Ising model on the square lattice: how to share the energy among clusters

The infinite square lattice consists of the integer points (x, y), with metric R² = x² + y². Each site has a spin σ = ±1, and H = Σ J σᵢσⱼ, counting each pair once, with couplings labelled by symmetry class.

class | R² | example | pairs per site
1 | 1 | (0,0) to (1,0) | 2
3 | 4 | (0,0) to (2,0) | 2
4 | 5 | (0,0) to (2,1) | 4

Bound the ground-state energy per site, E₀, for (J₁, J₃, J₄) = (−12, 7, 7), (8, 3, −1) and (3, −2, −1).

With spatial averages C = ⟨σᵢσⱼ⟩, the energy per site is E = 2J₁C₁ + 2J₃C₃ + 4J₄C₄. If a cluster's energy ε averages to E over its symmetry images, then E₀ ≥ min ε. Equal shares divide each coefficient by the number of such terms in the cluster. Optimized shares, from a linear program, move weight between terms that are congruent under the lattice's symmetries. Consistent marginals also allow differences of congruent products that are not in H, which average to zero too. Every bound is checked exactly on all states. The clusters need not be nested, and a site's letter also stands for its value.

sites | cluster | terms in C₁, C₃, C₄ | states up to symmetry
5 | a (0,−1), b (−2,0), c (0,0), d (2,0), e (0,1) | 2, 3, 4 | 18
6 | a (0,0), b (2,0), c (0,1), d (2,1), e (0,2), f (2,2) | 4, 5, 4 | 24
9 | a (0,0), b (1,0), c (2,0), d (0,1), e (1,1), f (2,1), g (0,2), k (1,2), l (2,2) | 12, 6, 8 | 102
10 | a (0,−1), b (2,−1), c (0,0), d (1,0), e (2,0), f (0,1), g (1,1), k (2,1), l (0,2), m (2,2) | 11, 8, 10 | 288
12 | a (0,−1), b (1,−1), c (−1,0), d (0,0), e (1,0), f (2,0), g (−1,1), k (0,1), l (1,1), m (2,1), o (0,2), p (1,2) | 16, 8, 16 | 570

The 5-site cluster can be checked by hand. The table below lists its states up to symmetry and a flip of all spins, with their sums of the terms in C₁, C₃, C₄, and their energies.
For (−12, 7, 7), equal shares for (C₁, C₃, C₄) are (−12, 14/3, 7), which gives ε₁ ≥ −170/3. Adding −(23/3)(bc + cd) + (46/3)ae, which averages to 0, gives ε₁′ ≥ −26.
For (8, 3, −1), equal shares are (8, 2, −1), which gives ε₂ ≥ −22. Adding −3(bc + cd) + 6ae, which averages to 0, gives ε₂′ ≥ −10.
For (3, −2, −1), equal shares are (3, −4/3, −1), which gives ε₃ ≥ −26/3. Adding −(2/3)(bc + cd) + (4/3)ae, which averages to 0, gives ε₃′ ≥ −6.

abcde | sums of its terms | 3ε₁ | ε₁′ | ε₂ | ε₂′ | 3ε₃ | ε₃′
+++++ | 2, 3, 4 | 54 | 18 | 18 | 18 | −6 | −2
++++− | 0, 1, 0 | 14 | −26 | 2 | −10 | −4 | −4
+++−+ | 2, 1, 0 | −58 | −4 | 18 | 24 | 14 | 6
+++−− | 0, −1, 0 | −14 | −20 | −2 | −8 | 4 | 0
++−++ | −2, −1, 4 | 142 | 78 | −22 | −10 | −26 | −6
++−+− | 0, −3, 0 | −42 | −14 | −6 | −6 | 12 | 4
++−−+ | −2, 1, 0 | 86 | 44 | −14 | −8 | −22 | −6
+−+−+ | 2, −1, −4 | −170 | −26 | 18 | 30 | 34 | 14
+−−−+ | −2, 3, −4 | 30 | 10 | −6 | −6 | −18 | −6

For (−12, 7, 7), take σ = −1 only where y ≡ 0, 1 mod 4 (4-site cell). Its moments (C₁, C₃, C₄) are (1/2, 0, −1/2), so E₀ ≤ −26. The table gives a lowest state of each cluster under equal shares, and its lower bounds. Gaps, in brackets, are relative to the ordering energy (a uniformly random configuration’s energy minus this one’s), 26. Consistent marginals gain nothing over optimized shares on these clusters. An entry “same” repeats the bound to its left.

sites | lowest state | equal | optimized
5 | +−+−+ | −170/3 (118%) | −26
6 | +−+−+− | −274/5 (111%) | −26
9 | +++++−+−− | −80/3 (2.6%) | −26
10 | +−++−++−+− | −1764/55 (23%) | −26
12 | +++++++−−+−− | −26 | same

So E₀ = −26. On 5 sites equal shares pick +−+−+, which, averaged over the cluster's symmetries, gives ⟨ae⟩ = 1 but ⟨bc⟩ = −1, although these are congruent.

For (8, 3, −1), take σ = −1 only where 2x + y ≡ 0, 1 mod 4 (4-site cell). Its moments are (−1/2, 0, 1/2), so E₀ ≤ −10. Gaps, in brackets, are relative to the ordering energy, 10. Consistent marginals gain nothing over optimized shares on these clusters.

sites | lowest state | equal | optimized
5 | ++−++ | −22 (120%) | −10
6 | +−−++− | −106/5 (112%) | −10
9 | ++−−−+++− | −10 | same
10 | +−−+++−−−+ | −692/55 (26%) | −10
12 | +−+−++−++−+− | −12 (20%) | −10

So E₀ = −10.

For (3, −2, −1), take σ = −1 only where x + y ≡ 0 mod 2 (2-site √2×√2 cell). Its moments are (−1, 1, −1), so E₀ ≤ −6. Gaps, in brackets, are relative to the ordering energy, 6. Consistent marginals gain nothing over optimized shares on these clusters.

sites | lowest state | equal | optimized
5 | ++−++ | −26/3 (44%) | −6
6 | +−−++− | −46/5 (53%) | −6
9 | ++++−++++ | −6 | same
10 | +−−+++−−−+ | −342/55 (3.6%) | −6
12 | +−+−+−−+−+−+ | −6 | same

So E₀ = −6.

The linear programs for the two largest clusters took 0.1 s on 10 sites and 0.2 s on 12 sites.